Extended Bose–Hubbard model on the anisotropic triangular lattice at fixed chemical potential: moment bootstrap

Each site of the infinite anisotropic triangular lattice (parallel chains, joined by zigzag bonds) holds any number of bosons, n = b†b. A site has 2 chain bonds and 4 zigzag bonds.
H = −Σ_chain (b_i†b_j + h.c.) − 2 Σ_zigzag (b_i†b_j + h.c.) + 2 Σ_chain n_i n_j + 4 Σ_zigzag n_i n_j + 30 Σ n_i(n_i − 1) − 40 Σ n_i.
Bound e, the lowest energy per site over all particle numbers.

Bounds and proved ranges are rounded outwards (lower ends down, upper ends up). Gaps come from the rounded bounds.

For a first lower bound, dropping (b_i − b_j)†(b_i − b_j) ≥ 0 and n_i n_j ≥ 0 from every bond leaves 30n(n − 1) − 50n on each site. For n = 0, 1, 2, … this convex function starts 0, −50, −40, 30, so e ≥ −50.

Trial states give the upper bounds −29.999 from a mean-field product with ⟨n⟩ = 1.00 and |⟨b⟩| = 0.001; −30.328 from a product of clusters of 4 sites. A pair gas starts from n = 1 everywhere, with energy −30. Exciting a bond to the normalized first-order correction to its two sites costs Δ = 58 and 56, with matrix element τ = 2 and 4 on chain and zigzag bonds. Let ψ be the square root of a distribution that excites disjoint bonds with weight y² each, y = 0.033 and 0.069. As ψ ≥ 0 and no off-diagonal element of H is positive, other hops can be dropped, and a bond that is excited with probability w adds at most w(Δ − 2τ/y). The monomer–dimer recursion gives w ≥ 0.001045 and 0.004589. With 1 and 2 bonds per site that adds at most −0.616, so e ≤ −30.616.

The bootstrap works with the moments of a large periodic lattice's ground state, which stays a ground state when averaged over the space group, complex conjugation and the global phase. Let 1 be a neighbour of site 0 across a chain bond and 2 be a neighbour across a zigzag bond, and average over the choices. Then
e = −40⟨n⟩ + 30⟨b†²b²⟩ − 2⟨b₀†b₁⟩ − 8⟨b₀†b₂⟩ + 2⟨n₀n₁⟩ + 8⟨n₀n₂⟩.
Minimizing this under constraints that the ground state obeys gives a lower bound. For any operators O, the matrix ⟨O†O′⟩ is positive (positivity), and ⟨[H, O]⟩ = 0 (stationarity). As no O can lower the energy, the matrix G(O, O′) = ½⟨O†[H, O′] + O′†[H, O]⟩ is positive too (stability). For example,
G(b, b) = 40⟨n⟩ − 60⟨b†²b²⟩ + 2⟨b₀†b₁⟩ + 8⟨b₀†b₂⟩ − 4⟨n₀n₁⟩ − 16⟨n₀n₂⟩
G(b†, b†) = −40 + 100⟨n⟩ + 60⟨b†²b²⟩ − 2⟨b₀†b₁⟩ − 8⟨b₀†b₂⟩ + 4⟨n₀n₁⟩ + 16⟨n₀n₂⟩
G(n, n) = 2⟨b₀†b₁⟩ + 8⟨b₀†b₂⟩
G(b², b²) = 20⟨b†²b²⟩ − 120⟨b†³b³⟩ + 4⟨b₀†²b₀b₁⟩ + 16⟨b₀†²b₀b₂⟩ − 8⟨b₀†²b₁†b₀²b₁⟩ − 32⟨b₀†²b₂†b₀²b₂⟩
G(b†b², b†b²) = −20⟨b†²b²⟩ − 140⟨b†³b³⟩ − 60⟨b†⁴b⁴⟩ + 4⟨b₀†²b₀b₁⟩ + 16⟨b₀†²b₀b₂⟩ − 4⟨b₀†²b₁†b₀²b₁⟩ − 16⟨b₀†²b₂†b₀²b₂⟩ + 2⟨b₀†³b₀²b₁⟩ + 8⟨b₀†³b₀²b₂⟩ − 4⟨b₀†³b₁†b₀³b₁⟩ − 16⟨b₀†³b₂†b₀³b₂⟩
G(b†², b†²) = −40 + 720⟨n⟩ + 700⟨b†²b²⟩ + 120⟨b†³b³⟩ − 8⟨b₀†b₁⟩ − 32⟨b₀†b₂⟩ + 32⟨n₀n₁⟩ + 128⟨n₀n₂⟩ − 4⟨b₀†²b₀b₁⟩ − 16⟨b₀†²b₀b₂⟩ + 8⟨b₀†²b₁†b₀²b₁⟩ + 32⟨b₀†²b₂†b₀²b₂⟩
G(b, b†b²) = −20⟨b†²b²⟩ − 60⟨b†³b³⟩ + 2⟨b₀†²b₀b₁⟩ + 8⟨b₀†²b₀b₂⟩ − 4⟨b₀†²b₁†b₀²b₁⟩ − 16⟨b₀†²b₂†b₀²b₂⟩

The first rung is positivity for the operators 1, b₀², b₀³, and b, b† and n on site 0 and its 6 neighbours. Later rungs add stationarity and stability, which grow with the moments in use, and these groups of operators with their adjoints (not counting any that the first rung has):
hops (12 operators): b_i†b_j, n_j on bonds at site 0
far (24 operators): b within two steps
cubics (62 operators): b_i, n_i b_i, n_i b_j, b_i†b_j² on the hops' bonds
pairs (25 operators): b_i², b_i b_j there
quartics (37 operators): b_i†²b_i², b_i†²b_i b_j, n_i n_j there
integers: ⟨O†(n₀ − m)(n₀ − m − 1)O′⟩ is positive, for m = 0…3 and O of degree 2 or less
Each dual certificate is checked in interval arithmetic. Its residual is controlled by a priori bounds ⟨b†ᵏbᵏ⟩ ≤ 1.9, 1.6, 0.64, 0.26, … for k = 1, 2, …, which follow from G(bᵏ, bᵏ) ≥ 0.

Each row keeps the earlier constraints. Where there was a choice, the first column shows the gap that each candidate would leave, and the best was taken. Gaps to −30.616 are relative to the size of the best trial state's retained hopping energy, which is 1.19.
gap if added | added | moments | largest matrix | e ≥ | gap | seconds (other candidates excluded)
– | first rung | 15 | 8 | −40.001 | 789% | 0.02
– | stationarity and stability | 51 | 8 | −40.001 | 789% | 0.03
hops 154%, far 789%, cubics 109%, pairs 789%, quartics 789%, integers 587% | cubics | 154 | 38 | −31.909 | 109% | 0.1
hops 67%, far 97%, pairs 97%, quartics 73%, integers 108% | hops | 283 | 38 | −31.412 | 67% | 0.3
far 57%, pairs 62%, quartics 54%, integers 53% | integers | 413 | 38 | −31.252 | 53% | 0.5
far 40%, pairs 51%, quartics 47% | far | 578 | 50 | −31.087 | 40% | 0.9
pairs 39%, quartics 31% | quartics | 2323 | 57 | −30.984 | 31% | 22
– | pairs | 2325 | 57 | −30.983 | 31% | 20
The last rung has 121 stationarity equations. Its gap is 109% without stability, 55% without cubics, 46% without far, 39% without quartics, 39% without hops, 34% without integers and still 31% without pairs or without stationarity.

Some optimal moments of the first and last rungs follow. They are uncertified, and quantities at an optimum use their unrounded values. Extremizing a moment on the last rung, with the energy held below the best trial state's, proves a range for it. A dash marks a first-rung moment that isn't in e, or a range that wasn't calculated.
moment | first rung | last rung | proved range
⟨n⟩ | 1.000 | 0.991 | 0.934 to 1.020
⟨b†²b²⟩ | 0.000 | 0.054 | 0.018 to 0.092
⟨b₀†b₁⟩ | 1.00 | 0.23 | 0.04 to 0.35
⟨b₀†b₂⟩ | 1.000 | 0.276 | –
⟨n₀n₁⟩ | 1.000 | 0.975 | –
⟨b†³b³⟩ | – | 0.001 | –
At the last optimum, G(b, b†b²)² ≤ G(b, b) G(b†b², b†b²) reads 0.614² ≤ 19.7 × 0.724. The bounds leave open whether the density is exactly 1. In all, −30.983 ≤ e ≤ −30.616. Fitted to the last rung's moments, the operator A ≈ b₀ + 10.2n₀b₀ − 0.42 Σ_chain b_j − 1.22 Σ_zigzag b_j + 0.024n₀ Σ_chain b_j + 0.39n₀ Σ_zigzag b_j + 0.011 Σ_chain n_j b_j − 0.36 Σ_zigzag n_j b_j has ⟨A†A⟩ = 0.026 before rounding, against 0.99 for its first term alone, so its square is a nearly tight constraint.

With stationarity, stability, cubics, hops and integers added, at other chemical potentials:
coefficient of Σ n | e ≥ | trial state's e | ⟨n⟩
−10 | −6.75 | −5.70 | 0.39 to 0.72
−25 | −17.32 | −16.10 | 0.66 to 1.00
−55 | −46.40 | −45.61 | 0.96 to 1.16
−70 | −63.65 | −61.96 | 1.05 to 1.43